A one-dimensional cluster A₃B₂ with contact forces

The real line holds three bosons A of mass 3 and two bosons B of mass 1. H = Σpᵢ²/2mᵢ + Σgᵢⱼδ(xᵢ − xⱼ) over ten pairs (ħ = 1), where g(AA) = 0, g(AB) = −2 and g(BB) = 1. Is A₃B₂ stable, and where is the bottom E of its spectrum?

Decimal bounds, including those on the margin of stability, are rounded outwards (lower ones down, upper ones up). Percentages come from the printed bounds.

A pair of reduced mass μ has the cusp exp(−κ|x|), with κ = −μg: κ(AA) = 0 × 3/2 = 0, κ(AB) = 2 × 3/4 = 3/2 and κ(BB) = −1 × 1/2 = −1/2. So AB is bound at −½ × 3/2 × 2 = −3/2.

Hall–Post: the internal kinetic energy is the sum of the pairs' relative ones with weights (mᵢ + mⱼ)/11, and each weight divides that pair's energy. Dropping the BB repulsion leaves E ≥ −6 × (3/2)/(4/11) = −99/4 = −24.7500.

Barta: E is at least the least Hψ/ψ of any positive ψ. The product ψ of the ten cusps cancels every δ, and decays in each gap at the rate a = Σκ of the pairs spanning it. With vᵢ = −∂ᵢ ln ψ/mᵢ, the six orderings up to reflection have
ordering | a | v | Hψ/ψ = −Σ½mv² | probability
AAABB | 3, 6, 9, 4 | −1, −1, −1, 5, 4 | −3/2 − 3/2 − 3/2 − 25/2 − 8 = −25 | 64/841
AABAB | 3, 6, 4, 4 | −1, −1, 2, 0, 4 | −3/2 − 3/2 − 2 − 8 = −13 | 144/841
AABBA | 3, 6, 4, 3 | −1, −1, 2, 1, 1 | −3/2 − 3/2 − 2 − 1/2 − 3/2 = −7 | 192/841
ABAAB | 3, 4, 4, 4 | −1, −1, 0, 0, 4 | −3/2 − 1/2 − 8 = −10 | 216/841
ABABA | 3, 4, 4, 3 | −1, −1, 0, 1, 1 | −3/2 − 1/2 − 1/2 − 3/2 = −4 | 144/841
BAAAB | 4, 4, 4, 4 | −4, 0, 0, 0, 4 | −8 − 8 = −16 | 81/841
The least value, in AAABB, proves E ≥ −25. The probabilities go as 1/Πa, halved for ABABA and BAAAB with no separate mirror image, and averaging gives E ≤ −8848/841 ≤ −10.5208.

The v need not be a gradient. Squaring ∂ᵢ + mᵢvᵢ proves E ≥ −max Σ½mv² whenever the separation speeds of two neighbours, before and after their exchange, add up to at least −2g: 0 for AA, 4 for AB and −2 for BB. The optimum rounds to this, with v reversed and negated in mirror images.
ordering | v | Σ½mv²
AAABB | −0.69, −0.69, −0.69, 3.63, 2.63 | 12.18935
AABAB | −1.2, −1.2, 1.15, 0.83, 3.52 | 12.2098
AABBA | −1.32, −1.32, 1.6, 0.6, 1.91 | 12.15935
ABAAB | −1.71, −1.2, 0.45, 0.45, 3.61 | 12.2297
ABABA | −1.92, −1.08, 0, 1.08, 1.92 | 12.2256
BAAAB | −3.49, 0, 0, 0, 3.49 | 12.1801
In ABAAB, for instance, AB has 0.51 + 3.49 = 4 with BAAAB, BA has 1.65 + 2.35 = 4 with AABAB, AA has 2 × 0 = 0 and AB has 3.16 + 0.84 = 4 with ABABA. Hence E ≥ −12.2297.

For an upper bound, let the rate in a gap depend freely on the two groups that it separates: a = 4.1 for A–A₂B₂, 3.6 for B–A₃B, 6.7 for A₂–AB₂, 5.1 for AB–A₂B and 7.7 for B₂–A₃.
ordering | probability | v | Σ½mv² | contacts Σga
AAABB | 0.1279 | −41/30, −13/15, −1/3, 4.1, 3.6 | 18.98 | −15.4 + 3.6 = −11.8
AABAB | 0.1931 | −41/30, −13/15, 1.6, 0.5, 3.6 | 12.06 | −13.4 − 10.2 − 7.2 = −30.8
AABBA | 0.1695 | −41/30, −13/15, 1.6, 1, 41/30 | 8.510 | −13.4 + 5.1 − 8.2 = −16.5
ABAAB | 0.2537 | −41/30, −1, 0, 0.5, 3.6 | 10.16 | −8.2 − 10.2 − 7.2 = −25.6
ABABA | 0.1114 | −41/30, −1, 0, 1, 41/30 | 6.603 | −8.2 − 10.2 − 10.2 − 8.2 = −36.8
BAAAB | 0.1444 | −3.6, −0.5, 0, 0.5, 3.6 | 13.71 | −7.2 − 7.2 = −14.4
The unrounded entries give E ≤ −11.4342, and sums of 3, 8 and 24 such functions, with identical particles told apart and then symmetrized, give −11.5590, −11.6517 and −11.6851 (7.8 s).

Against E ≤ −11.6851, relative gaps are 112% for Hall–Post, 114% for Barta and 4.4% for the unrounded v, whose bound is −12.2002 (20 ms). Dropping the BB repulsion lowers that to −13.665. Uncertified, the optimum's multipliers (and the trial state) give probability 0.232 (0.252) to ABAAB, 0.204 (0.208) to AABAB and 0.196 (0.152) to AAABB, the trial state's three likeliest orderings, while ⟨δ⟩ is 1.60 (1.81) for AA, 2.14 (2.06) for AB and 1.31 (1.30) for BB.

The same bound on the fragments gives thresholds of at least −6.7503 for A + A₂B₂, at least −6.0791 for B + A₃B, at least −5.1114 for AB + A₂B, at least −2.4765 for A₂ + AB₂ and 0 for B₂ + A₃. So A₃B₂ is stable, by at least 4.9348, or about 42% of |E|.